An exciton in an anisotropic sheet

The reduced masses along x and y are 1 and 20. In effective atomic units H = ½p_x² + 0.025p_y² − 1/r. Enclose E, the second level with odd parity under x → −x and even parity under y → −y, in the 2D continuum.

Bounds are rounded outwards (lower ones down, upper ones up). Gaps and percentages come from the printed numbers.

Lowering every inverse mass to 0.05 leaves a Coulomb level with n = 5/2, so E ≥ −1/(2·0.05·2.5²) ≥ −1.6000.

To prove E ≥ ε, show that H − ε has at most one negative eigenvalue. For a share t of the kinetic energy, write H − ε = [t(p² + λ²)/2 − 1/r] + W. The bracket is diagonal in the Sturmians, which are Coulomb functions with the common exponent λ and ⟨1/r⟩ = 1. Its entries are tλn − 1, with n = radial nodes + |m| + ½, so only the first few are negative. W is a sum of squares ‖Xψ‖². Projecting each Xψ on a few Sturmians can only lower it, and leaves a finite matrix (Bazley–Fox).

Take t = 0.05, λ = 3.2 and ε = −0.2561, so that W = 0.475p_x² + 0.0001. Drop the last term, which is positive. Let c₁ to c₉ be ψ's coefficients on (n, abs(m)) = (3/2, 1), (5/2, 1), (7/2, 1), (7/2, 3), (9/2, 1), (9/2, 3), (11/2, 1), (11/2, 3), (11/2, 5). The bracket is nonnegative on all others, and on these it gives
  −0.76c₁² − 0.6c₂² − 0.44c₃² − 0.44c₄² − 0.28c₅² − 0.28c₆² − 0.12c₇² − 0.12c₈² − 0.12c₉².
Projected on n ≤ 9/2, the term in p_x² adds
  1.694(c₁ + (25√3/78)c₂ − (7√6/312)c₃ − 0.4966c₄ − (3√10/104)c₅ − (3√70/104)c₆ − (√15/78)c₇ − (√70/78)c₈)²
  + 2.192(c₂ + (9√2/20)c₃ + (√30/100)c₄ − (3√30/100)c₅ − 0.4347c₆ − (√5/25)c₇ − (√210/75)c₈)²
  + 2.565(c₃ + (√15/45)c₄ + (7√15/45)c₅ + (√105/135)c₆ − (2√10/45)c₇ − 0.3036c₈)²
  + 2.069(c₄ + (3√7/49)c₆ − (2√7/49)c₈ − (6√35/49)c₉)²
  + 2.660(c₅ + (√7/21)c₆ + (√6/3)c₇ + (2√7/21)c₈)²
  + 1.086(c₆ + (1/2)c₈ + (√5/10)c₉)²
  + 0.7600(c₇)²
  + 0.7600(c₈)²
  + 0.7600(c₉)².
The sum has the diagonal 0.934, 2.11, 3.02, 2.07, 3.38, 1.43, 2.49, 1.44, 1.78. Eliminating c₉ down to c₁ gives the pivots 1.78, 1.40, 2.13, 1.02, 1.46, 0.567, 0.660, −0.281, 0.637. With only one negative pivot, E ≥ −0.2561.

Now every square is projected on n ≤ N + 1 and abs(m) ≤ max abs(m) + 1. The upper bound is Rayleigh–Ritz's on n ≤ N, with its own λ, and both are checked in interval arithmetic.
N | max abs(m) | functions | λ | t | lower | upper | gap/binding | seconds, given λ
5/2 | 2 | 2 | 4 | 0.046 | −0.37 | −0.104 | 1.4 | 0.06
7/2 | 3 | 4 | 3.5 | 0.044 | −0.270 | −0.120 | 0.79 | 0.05
11/2 | 5 | 9 | 3 | 0.049 | −0.231 | −0.153 | 0.41 | 0.06
15/2 | 7 | 16 | 2.5 | 0.049 | −0.211 | −0.171 | 0.21 | 0.06
21/2 | 10 | 30 | 2.5 | 0.049 | −0.1954 | −0.1822 | 0.070 | 0.06
29/2 | 11 | 54 | 3 | 0.042 | −0.1917 | −0.1864 | 0.028 | 0.07
41/2 | 13 | 98 | 3 | 0.042 | −0.19000 | −0.1881 | 0.010 | 0.09
57/2 | 16 | 168 | 2.5 | 0.049 | −0.18947 | −0.18879 | 0.0036 | 0.1
81/2 | 20 | 310 | 2.5 | 0.049 | −0.189230 | −0.189140 | 4.8e-4 | 0.3
113/2 | 25 | 572 | 3 | 0.042 | −0.1891966 | −0.1891924 | 2.2e-5 | 1
λ and t are only roughly tuned in each row, so a row can do worse than an earlier bound. The binding energy obeys 0.1891924 ≤ −E ≤ 0.1891966, and relative gaps use its lower end. The earlier lower bounds fall short of the best upper one by 746% (heaviest mass) and 35% (the worked projection).

At N = 81/2 and ε = −0.189230, W = 0.4755p_x² + 0.0005p_y² + 0.036105. Without the term in p_x², the bound is −1.7; without p_y², the bound is −0.1904.

Keeping only the lowest angular momenta, at N = 81/2 and the same λ, with t searched afresh:
max abs(m) | its weight in ψ at N = 113/2 (uncertified) | lower | upper
1 | 0.5494 | none found | −0.104
3 | 0.2012 | none found | −0.136
5 | 0.1376 | −0.226 | −0.160
7 | 0.0678 | −0.207 | −0.175
9 | 0.0279 | −0.1960 | −0.1828

The best Ritz function's moments (uncertified) are ⟨1/r⟩ ≈ 0.378, ⟨x²⟩ ≈ 11.8, ⟨y²⟩ ≈ 2.49, ⟨p_x²⟩ ≈ 0.272 and ⟨p_y²⟩ ≈ 2.12.

Other levels, bounded the same way:
sector | level | lower | upper | level − E ≥ | ≤
even in x, even in y | 1 | −7.2339 | −7.2244 | −7.0448 | −7.0352
even in x, odd in y | 1 | −1.56671 | −1.56668 | −1.37752 | −1.37748
odd in x, odd in y | 1 | −0.23917 | −0.23916 | −0.04998 | −0.04996
odd in x, even in y | 1 | −0.37078 | −0.37077 | −0.18159 | −0.18157

Varying the mass along y:
mass along y | binding at least | at most
6 | 0.13165 | 0.13166
14 | 0.17070 | 0.17071
20 | 0.18919 | 0.18920
28 | 0.20727 | 0.20735